Closing an energy window from both sides: 10 electrons in 8 orbitals of the cation CS[NH3+]

The cation CH₆NS⁺ (SMILES CS[NH3+]). Bond lengths in Å: C–S 1.79; S–N 1.87; C–H6 1.09. We keep 10 electrons in 8 localized RHF/cc-pVDZ orbitals, and freeze the other 24. Filled in the mean field: 1 = σ(S–N), 2 = s(S), 3 = σ(C–S), 4 = σ(C–H6), 5 = p(S). Empty: 6 = σ*(S–N), 7 = σ*(C–S), 8 = σ*(C–H6).

H = Σ h_pq E_pq + ½ Σ (pq|rs)(E_pq E_rs − δ_qr E_ps), where E_pq = a_p†a_q + b_p†b_q, and a and b annihilate up and down electrons. Our bounds are for this finite model, defined by these rounded integrals, with h_pq = h_qp, (pq|rs) = (qp|rs) = (rs|pq) and all others zero. Repulsion integrals under 15 were replaced by their mean field. All energies are in millihartree.
h11 = −4093, h22 = −4173, h33 = −4447, h44 = −3638, h55 = −3879, h66 = −3626, h77 = −3570, h88 = −2733, h12 = −172, h13 = −97, h14 = −15, h16 = −321, h17 = 80, h23 = −246, h24 = 7, h26 = −143, h27 = 133, h34 = −124, h36 = −13, h37 = 189, h38 = −49, h45 = −42, h46 = 19, h47 = −126, h48 = −284, h58 = 14, h67 = 36, h68 = −29, h78 = −23
(11|11) = 670, (11|22) = 343, (11|33) = 322, (11|44) = 213, (11|55) = 349, (11|66) = 495, (11|77) = 302, (11|88) = 206, (22|22) = 581, (22|33) = 370, (22|44) = 208, (22|55) = 472, (22|66) = 430, (22|77) = 363, (22|88) = 206, (33|33) = 624, (33|44) = 382, (33|55) = 403, (33|66) = 369, (33|77) = 528, (33|88) = 378, (44|44) = 701, (44|55) = 235, (44|66) = 224, (44|77) = 404, (44|88) = 634, (55|55) = 481, (55|66) = 399, (55|77) = 368, (55|88) = 231, (66|66) = 473, (66|77) = 345, (66|88) = 220, (77|77) = 511, (77|88) = 401, (88|88) = 629
(12|12) = 18, (16|16) = 125, (23|23) = 20, (25|25) = 93, (26|26) = 68, (27|27) = 39, (34|34) = 15, (35|35) = 28, (36|36) = 17, (37|37) = 124, (47|47) = 22, (48|48) = 151, (56|56) = 23, (57|57) = 19, (67|67) = 19, (78|78) = 21
(11|12) = 32, (11|13) = 22, (11|16) = −109, (11|26) = 72, (11|36) = 21, (11|37) = −54, (11|48) = 15, (11|67) = −37, (22|16) = 84, (22|27) = 31, (22|36) = −15, (22|37) = −91, (22|47) = 18, (22|48) = 23, (22|58) = −18, (22|67) = 20, (33|16) = 61, (33|17) = −23, (33|23) = 39, (33|27) = −62, (33|34) = 23, (33|37) = 18, (33|47) = 28, (33|48) = 79, (44|16) = 17, (44|17) = −17, (44|27) = −38, (44|37) = 105, (44|38) = 24, (44|46) = −19, (44|58) = 18, (55|16) = 68, (55|23) = 21, (55|37) = −78, (55|47) = 17, (55|48) = 25, (55|58) = −15, (66|12) = 15, (66|26) = 25, (66|37) = −69, (66|47) = 15, (66|48) = 24, (77|16) = 52, (77|17) = −20, (77|23) = 18, (77|27) = −41, (77|34) = 15, (77|37) = 52, (77|47) = 17, (77|48) = 93, (88|16) = 18, (88|17) = −17, (88|27) = −37, (88|37) = 107, (88|38) = 18, (88|46) = −17, (88|58) = 19
(12|26) = 32, (16|17) = −18, (16|37) = −21, (23|27) = −24, (23|37) = −15, (25|35) = 25, (25|57) = −20, (26|27) = 15, (34|47) = 16, (35|57) = −21, (36|67) = −16, (37|48) = 42, (38|78) = 15, (47|78) = 18

We want a narrow window on the energy E of the lowest singlet. Is the lower bound or the trial state more at fault? The variational 2-RDM (two-electron reduced density matrix) lower bound, or bootstrap, is a semidefinite program. Its unknowns are the one- and two-body moments (expectation values), and it minimizes ⟨H⟩ under conditions that the true state meets. The moments that it finds, the minimizer, need not be those of any state. They can be taken real, and averaged over spin rotations. We start with the sum rules ⟨N⟩ = 10, ⟨E_pq N⟩ = 10⟨E_pq⟩ and ⟨S²⟩ = 0, and with ⟨O†O⟩ ≥ 0 for every O that removes two electrons (the P condition), adds two (Q) or moves one (G). At each step we try further conditions, going on to larger ones, up to a limit, if none gains much. We shortlist them by their results, and from that list keep the cheapest that gains at least nine tenths as much as the best. We then try some larger trial states, and take the smallest that would gain more than that condition did. As if full CI were out of reach, we allow at most 999 coefficients.

For orbital 1, say, α1 = a1†a1, β1 = b1†b1, α1′ = 1 − α1, n1 = E11, m1 = 2 − n1, S1 is its spin, and z1 and s1 project on zero and single occupation. A configuration lists the number of electrons in each orbital. The upper bound comes from a cheap configuration-interaction (CI) trial state, here CI in the configurations 22222000, 22202002, 02222200, 22022020, 22112011 and 20222200, at −24603.769. Its main configurations, with their weights rounded down, are 22222000 97.4%, 02222200 0.79%, 22202002 0.70%, 22022020 0.64%, 20222200 0.24%, 22112011 0.14%. We start from the minimizer's likeliest configuration, and add others, now and later, in order of their gains in perturbation theory. Numbers are computed in floating point unless they are called proved. Proved bounds are rounded outwards. Unproved energies and gains can be off by 1 in their last digit, as we round them so that they add up. Working uses the printed numbers, an expectation value given without working uses the unrounded moments, and a 0 may be a small number rounded.

Step 1. P, Q and G give −24612.649, which leaves a gap of 8.880. We show a few of the moments, rounded, in units of 10⁻⁵. We mostly pick ones that differ a lot from the trial state's, or that a test below depends on.
moment | meaning | trial state | minimizer
z4 | σ(C–H6) empty | 702 | 835
m4n6 | holes in σ(C–H6) times electrons in σ*(S–N) | 0 | 1935
m4n7 | holes in σ(C–H6) times electrons in σ*(C–S) | 146 | 1807
m4n8 | holes in σ(C–H6) times electrons in σ*(C–H6) | 2955 | 3364
n6n7 | electrons in σ*(S–N) times electrons in σ*(C–S) | 0 | 2116
S4·S7 | spin correlation of σ(C–H6) and σ*(C–S) | −1 | −78
E61² | a pair from σ(S–N) to σ*(S–N) | −17561 | −20100
Against the trial state, the minimizer changes the terms of H that move no electrons by +15.64. Among the others, it saves most on moving a pair from σ(S–N) to σ*(S–N) (−3.17), then two electrons from σ(S–N) and σ(C–S) to σ*(S–N) and σ*(C–S) (−2.14), then a pair from s(S) to σ*(C–S) (−2.06).
With K = n6 + n7 + n8 electrons excited, ⟨K(K − 1)⟩/⟨K⟩ would be 1 for double excitations alone. It is 1.00 in the trial state and 2.36 in the minimizer, whose excitations come in larger bunches.

Erdahl's T1 condition is ⟨O†O + OO†⟩ ≥ 0 for any sum O of products of three annihilators. The three-body terms cancel. T2 is like T1, but for products of a creator followed by two annihilators. The negative eigenvalues of the whole T1 matrix, over spin orbitals, add up to −8650 in those units, with most weight on products of the orbitals 148 (11%), 478 (9%), 367 (8%) and 468 (5%). Those of T2 add up to −58434, led by 1†37 (2%), 3†48 (2%), 6†37 (2%) and 7†37 (2%).

To find the numbered tests, we scan thousands of simple inequalities at the minimizer, and pick a few that it breaks, favouring short ones with a large estimated gain.

(1) X = α7 + α8 + β8 − α4′ − β4′ takes integer values, so X(X − 1) ≥ 0.
⟨½X(X − 1)⟩ = ⟨α4′ + β4′ + α4′β4′ − α4′α7 − β4′α7 − α4′α8 − β4′α8 − α4′β8 − β4′β8 + α7α8 + α7β8 + α8β8⟩ = 894 + 894 + 835 − 478 − 426 − 875 − 807 − 807 − 875 + 415 + 348 + 779 = −103, which is impossible. The trial state gives 0.

(2) The spin of σ(C–H6) can't pair fully with σ*(C–S) and σ*(C–H6) at once. They have spin j ≤ 1, and its product with a spin ½ is at least −(j + 1)/2. So S4·(S7 + S8) ≥ −s4.
⟨s4 + S4·S7 + S4·S8⟩ = 119 + (−78) + (−103) = −62, which is impossible. The trial state gives 35. Mixing in 62/97 ≈ 64% of the trial state would repair it, so alone it can close at most that much of the gap.

Braces limit O to some orbitals. Three sets in braces give the orbitals for each of O's three factors. Doublet or quartet limits O to that spin. We can ask that a few orbitals have a positive reduced density matrix, with only the electron numbers and spins that the other orbitals can complete. Its higher moments are new unknowns, shared with any other condition on those orbitals.
A condition's cost is its number of Lagrange multipliers: one for an equation or inequality, and r(r + 1)/2 for each spin block with r rows, which makes 6304 for P, Q and G. Its least eigenvalue is that of its matrix at the current minimizer, in the moments' units, with a row for each distinct product of operators. Its gain is the rise in the bound when we add it and solve again. A density matrix has a row for each allowed state. Higher moments are chosen to make the least eigenvalue as large as possible, even where kept conditions share them.
To search for good orbitals for a type of condition, we estimate the gains of many choices, solve with up to three of the most promising, and list the best. Other candidates may just take the orbitals of a numbered test. In all we solve with 10 conditions, and list 7.
condition | cost | least eigenvalue | gain
(2) alone | 1 | – | 0.020
density matrix of {4,7,8} | 105 | −20 | 0.421
(1) for every choice of orbitals | 168 | – | 0.042
T1 on {3,4,7,8} | 220 | −227 | 0.471
quartet T2 on {1,3,6,7} | 300 | −246 | 0.357
density matrices of {1,4,7}, {2,3,7} and {3,4,8} | 315 | −31 | 0.597
quartet T2 on {1,2,3,6,7}†{1,4,6,7}{3,4,6,7} | 1275 | −269 | 0.608
We keep the density matrices of {1,4,7}, {2,3,7} and {3,4,8}, and the gap falls to 8.283.

We can also lower the upper bound. The trial state has 7 coefficients, one for each spin-adapted configuration, and we try some with more.
trial state | coefficients | fall in energy
the same CI with 12122110 and 20222020 added | 10 | 1.423
CISD (up to two electrons moved from 22222000) | 136 | 5.477
multireference CISD (up to two electrons moved from 22222000 or 02222200) | 228 | 5.994
CISDT (up to three electrons moved from 22222000) | 466 | 5.583
We move to the same CI with 12122110 and 20222020 added, at −24605.192, and the gap falls to 6.860.

Step 2. The unit is now 10⁻⁴.
moment | meaning | trial state | minimizer
n6 | electrons in σ*(S–N) | 208 | 344
m4n7 | holes in σ(C–H6) times electrons in σ*(C–S) | 15 | 88
n6n7 | electrons in σ*(S–N) times electrons in σ*(C–S) | 5 | 164
S7·S8 | spin correlation of σ*(C–S) and σ*(C–H6) | 0 | 10
E61² | a pair from σ(S–N) to σ*(S–N) | −1740 | −2001
⟨K(K − 1)⟩/⟨K⟩ is 1.87, against 1.00 in the trial state.

The negative eigenvalues of T1 add up to −526, led by 148 (15%), 478 (8%), 367 (8%) and 347 (7%). Those of T2 add up to −3905, led by 1†37 (3%), 6†37 (2%), 7†48 (2%) and 6†16 (2%).

(3) The spin of σ*(C–S) can couple to σ*(C–H6) only while that holds one electron, and S7·S8 is −¾ in a singlet and ¼ in a triplet. So S7·S8 ≤ ¼ s8.
⟨¼ s8 − S7·S8⟩ = ¼(20) − 10 = −5, which is impossible. The trial state gives 3.5.

(4) This tests the amplitude for moving two electrons from σ(C–H6) and σ*(C–S) to σ(C–S) and σ*(C–H6) with the T1 operators u = a4a7b8, v = a4b7a8 and w = a3a8b8, writing (u,v) for ⟨u†v + vu†⟩.
(u,u) = ⟨α4α7β8 + α4′α7′β8′⟩ = ⟨α4′ − α4′α7 − α4′β8 + α7β8⟩ = 90 − 25 − 78 + 14 = 1
(v,v) = ⟨α4β7α8 + α4′β7′α8′⟩ = ⟨α4′ − α4′β7 − α4′α8 + β7α8⟩ = 90 − 19 − 86 + 14 = −1, which is already impossible
(w,w) = ⟨α3α8β8 + α3′α8′β8′⟩ = ⟨α3′ − α3′α8 − α3′β8 + α8β8⟩ = 96 − 11 − 8 + 77 = 154
(u,v) = ⟨−a7†b8†b7a8⟩ = 7
(u,w) = ⟨a3†a8†a7a4⟩ = −35
(v,w) = ⟨−a3†b8†b7a4⟩ = −3
For O = 5u − 3v + w, (O,O) = 25(1) + 9(−1) + 154 − 30(7) + 10(−35) − 6(−3) = −372, which is impossible. The trial state gives 5.8.

We solve with 11 conditions, and list 8.
condition | cost | least eigenvalue | gain
T1 on {8}{3,4}{7,8} | 24 | −12 | 0.070
(3) for every choice of orbitals | 56 | – | 0.023
density matrices of {1,3,7}, {3,7,8}, {4,7,8} and {6,7,8} | 420 | −1.3 | 0.265
density matrix of {3,4,7,8} | 902 | −0.48 | 0.345
quartet T2 on {1,2,3,6,7}†{1,4,6,7}{3,4,6,7} | 1275 | −22 | 0.365
quartet T2 on {1,3,4,6,7} | 1275 | −22 | 0.342
T2 on {1,3,7}†{1,3,6}{1,4,7} | 1626 | −18 | 0.142
T1 on {4,8}{6,7,8}{1,2,3,4,5} | 1631 | −17 | 0.345
We keep the density matrix of {3,4,7,8}, and the gap falls to 6.515.

trial state | coefficients | fall in energy
the same CI with 11222200 and 02222110 added | 12 | 1.197
CI with no singly occupied orbital (DOCI) | 56 | −1.617
multireference CISD (up to two electrons moved from 22222000 or 02222200) | 228 | 4.571
CI with at most two singly occupied orbitals | 476 | 1.675
We move to the same CI with 11222200 and 02222110 added, at −24606.389, and the gap falls to 5.318.

Step 3. The unit is now 10⁻⁵.
moment | meaning | trial state | minimizer
m2m4 | holes in s(S) times holes in σ(C–H6) | 0 | 686
m3n6 | holes in σ(C–S) times electrons in σ*(S–N) | 45 | 1369
n6n7 | electrons in σ*(S–N) times electrons in σ*(C–S) | 79 | 1597
E86 | an electron from σ*(S–N) to σ*(C–H6) | 0 | 327
E61² | a pair from σ(S–N) to σ*(S–N) | −18279 | −19871
Against the trial state, the minimizer changes the terms of H that move no electrons by +11.04. Among the others, it saves most on moving a pair from σ(S–N) to σ*(S–N) (−1.99), then a pair from σ(C–S) to σ*(C–S) (−1.97), then an electron from s(S) to σ(C–S) (−1.81).
⟨K(K − 1)⟩/⟨K⟩ is 1.72, against 1.00 in the trial state.

The negative eigenvalues of T1 add up to −3746, led by 148 (14%), 378 (8%), 367 (8%) and 478 (7%). Those of T2 add up to −27396, led by 1†37 (3%), 6†37 (3%), 6†16 (2%) and 7†16 (2%).

(5) This tests the amplitude for moving an electron from p(S) to σ*(C–H6) with the T2 operators u = b2†a4a8, v = b2†a4a5 and w = b5†a2a4.
(u,u) = ⟨β2′α4α8 + β2α4′α8′⟩ = ⟨α4′ − β2′α4′ + β2′α8 − α4′α8⟩ = 887 − 171 + 123 − 847 = −8, which is already impossible
(v,v) = ⟨β2′α4α5 + β2α4′α5′⟩ = ⟨β2′ − β2′α4′ − β2′α5′ + α4′α5′⟩ = 465 − 171 − 16 + 87 = 365
(w,w) = ⟨α2α4β5′ + α2′α4′β5⟩ = ⟨β5′ + α2′α4′ − α2′β5′ − α4′β5′⟩ = 160 + 172 − 16 − 80 = 236
(u,v) = ⟨a8†a5β2′ − a8†a5α4′⟩ = −68 − 8 = −76
(u,w) = ⟨a8†b5†b2a2⟩ = −2
(v,w) = ⟨a5†b5†b2a2⟩ = 218
For O = 3u + v − w, (O,O) = 9(−8) + 365 + 236 + 6(−76) − 6(−2) − 2(218) = −351, which is impossible. The trial state gives 328. So alone it can close at most 351/679 ≈ 52% of the gap.

(6) This tests the amplitude for moving an electron from σ*(S–N) to σ*(C–H6) with the T1 operators u = a1a4a8 and v = a1a4a6.
(u,u) = ⟨α1α4α8 + α1′α4′α8′⟩ = ⟨α8 + α1′α4′ − α1′α8 − α4′α8⟩ = 863 + 23 − 78 − 847 = −39, which is already impossible
(v,v) = ⟨α1α4α6 + α1′α4′α6′⟩ = ⟨α6 + α1′α4′ − α1′α6 − α4′α6⟩ = 1694 + 23 − 1151 − 284 = 282
(u,v) = ⟨a8†a6 − a8†a6α1′ − a8†a6α4′⟩ = 164 − 9 − 47 = 108
For O = 4u − v, (O,O) = 16(−39) + 282 − 8(108) = −1206, which is impossible. The trial state gives 295. So alone it can close at most 1206/1501 ≈ 80% of the gap.

We solve with 12 conditions, and list 9.
condition | cost | least eigenvalue | gain
(6) alone | 1 | – | 0.029
(5) alone | 1 | – | 0.021
T1 on {1}{4}{6,8} | 13 | −73 | 0.029
T2 on {2,5}†{4}{2,5,8} | 99 | −36 | 0.024
quartet T2 on {1,3,6,7} | 300 | −153 | 0.188
density matrices of {1,3,7}, {3,5,7} and {3,6,7} | 315 | −13 | 0.172
T2 on {1,3,6,7}†{1,7}{3,7} | 484 | −125 | 0.094
quartet T2 on {1,2,3,6,7}†{1,4,6,7}{3,4,6,7} | 1275 | −167 | 0.255
T1 on {1,3,6}{6,7,8}{2,3,4,7} | 2155 | −100 | 0.144
We keep quartet T2 on {1,2,3,6,7}†{1,4,6,7}{3,4,6,7}, and the gap falls to 5.063.

trial state | coefficients | fall in energy
the same CI with 22220200 and 21122020 added | 14 | 0.995
the same CI with 22220200, 21122020, 20222110, 12222100, 22002022, 22202020, 22220020 and 02202202 added | 20 | 2.492
multireference CISD (up to two electrons moved from 22222000, 02222200 or 22202002) | 317 | 3.753
CISDTQ (up to four electrons moved from 22222000) | 901 | 3.941
We move to the same CI with 22220200 and 21122020 added, at −24607.384, and the gap falls to 4.068.

Step 4. The unit is now 10⁻⁴.
moment | meaning | trial state | minimizer
m4n6 | holes in σ(C–H6) times electrons in σ*(S–N) | 0 | 104
m4n8 | holes in σ(C–H6) times electrons in σ*(C–H6) | 293 | 323
n6n8 | electrons in σ*(S–N) times electrons in σ*(C–H6) | 0 | 111
E86 | an electron from σ*(S–N) to σ*(C–H6) | 0 | 31
E61² | a pair from σ(S–N) to σ*(S–N) | −1823 | −1983
⟨K(K − 1)⟩/⟨K⟩ is 1.52, against 1.00 in the trial state.

The negative eigenvalues of T1 add up to −282, led by 148 (10%), 378 (8%), 478 (8%) and 367 (7%). Those of T2 add up to −1870, led by 6†48 (2%), 8†48 (2%), 7†48 (2%) and 6†37 (2%).

(7) This tests the amplitude for moving an electron from σ*(S–N) to σ*(C–H6) with the T1 operators u = a1a4a8, v = a1a4a6 and w = a1a7a8.
(u,u) = ⟨α1α4α8 + α1′α4′α8′⟩ = ⟨α8 + α1′α4′ − α1′α8 − α4′α8⟩ = 86 + 4 − 5 − 85 = 0
(v,v) = ⟨α1α4α6 + α1′α4′α6′⟩ = ⟨α6 + α1′α4′ − α1′α6 − α4′α6⟩ = 166 + 4 − 114 − 27 = 29
(w,w) = ⟨α1α7α8 + α1′α7′α8′⟩ = ⟨α1′ − α1′α7 − α1′α8 + α7α8⟩ = 116 − 13 − 5 + 7 = 105
(u,v) = ⟨a8†a6 − a8†a6α1′ − a8†a6α4′⟩ = 16 − 1 − 5 = 10
(u,w) = ⟨−a7†a4α1′ + a7†a4α8⟩ = −(−11) + 1 = 12
(v,w) = ⟨a7†a8†a6a4⟩ = 0
For O = 8u − 2v − w, (O,O) = 64(0) + 4(29) + 105 − 32(10) − 16(12) + 4(0) = −291, which is impossible. The trial state gives 240.

We solve with 9 conditions, and list 6.
condition | cost | least eigenvalue | gain
T1 on {1}{4,7}{6,8} | 46 | −4.5 | 0.030
quartet T2 on {1,3,6,7} | 300 | 0.33 | 0.000
density matrices of {1,2,6,7} and {1,3,6,7} | 1804 | −0.30 | 0.317
T2 on {1,2,6,7}†{1,7}{1,2,3,6} | 2236 | −4.9 | 0.050
T1 on {1,2,3,5,6,7} | 2695 | −8.7 | 0.121
quartet T2 on {1,2,3,6,7}†{1,4,6,7,8}{2,4,6,7,8} | 2850 | −8.0 | 0.098
The last addition has cut the gain of quartet T2 on {1,3,6,7} from 0.188 to 0.000. We keep the density matrices of {1,2,6,7} and {1,3,6,7}, and the gap falls to 3.751.

trial state | coefficients | fall in energy
the same CI with 20222110, 12222100, 22002022 and 22202020 added | 18 | 1.107
multireference CISD (up to two electrons moved from 22222000, 02222200 or 22202002) | 317 | 2.758
CISDT (up to three electrons moved from 22222000) | 466 | 1.968
CISDTQ (up to four electrons moved from 22222000) | 901 | 2.946
We move to the same CI with 20222110, 12222100, 22002022 and 22202020 added, at −24608.491, and the gap falls to 2.644.

We stop here, as the program now has too many unknowns.

T2′ extends T2 by letting each of its two squares add its own single annihilators, on any of the same orbitals, to O.
These four additions cost 4296. Leaving out each addition in turn would lose 0.019, 0.195, 0.042 and 0.317. For comparison, with the last trial state, P, Q and G would leave 2.759 with all of T1 at a cost of 15792, or 1.884 with all of T2′ at a cost of 164856.

For the conditions that we kept, the Lagrange multipliers write H as a constant plus terms with nonnegative expectation values (a sum-of-squares certificate, too long to print). Rounding them and the trial state, checking in exact arithmetic and rounding the result outwards proves −24611.137 ≤ E ≤ −24608.490.
Evaluating the certificate in the trial state shows where the remaining gap is, rounded so as to add up: 0.299 in P, 0.553 in Q, 0.950 in G, 0.055 in the density matrices of {1,4,7}, {2,3,7} and {3,4,8}, 0.146 in the density matrix of {3,4,7,8}, 0.168 in quartet T2 on {1,2,3,6,7}†{1,4,6,7}{3,4,6,7} and 0.473 in the density matrices of {1,2,6,7} and {1,3,6,7}. Full CI, which is affordable here, gives −24610.336, so 1.845 of the gap is the trial state's own error.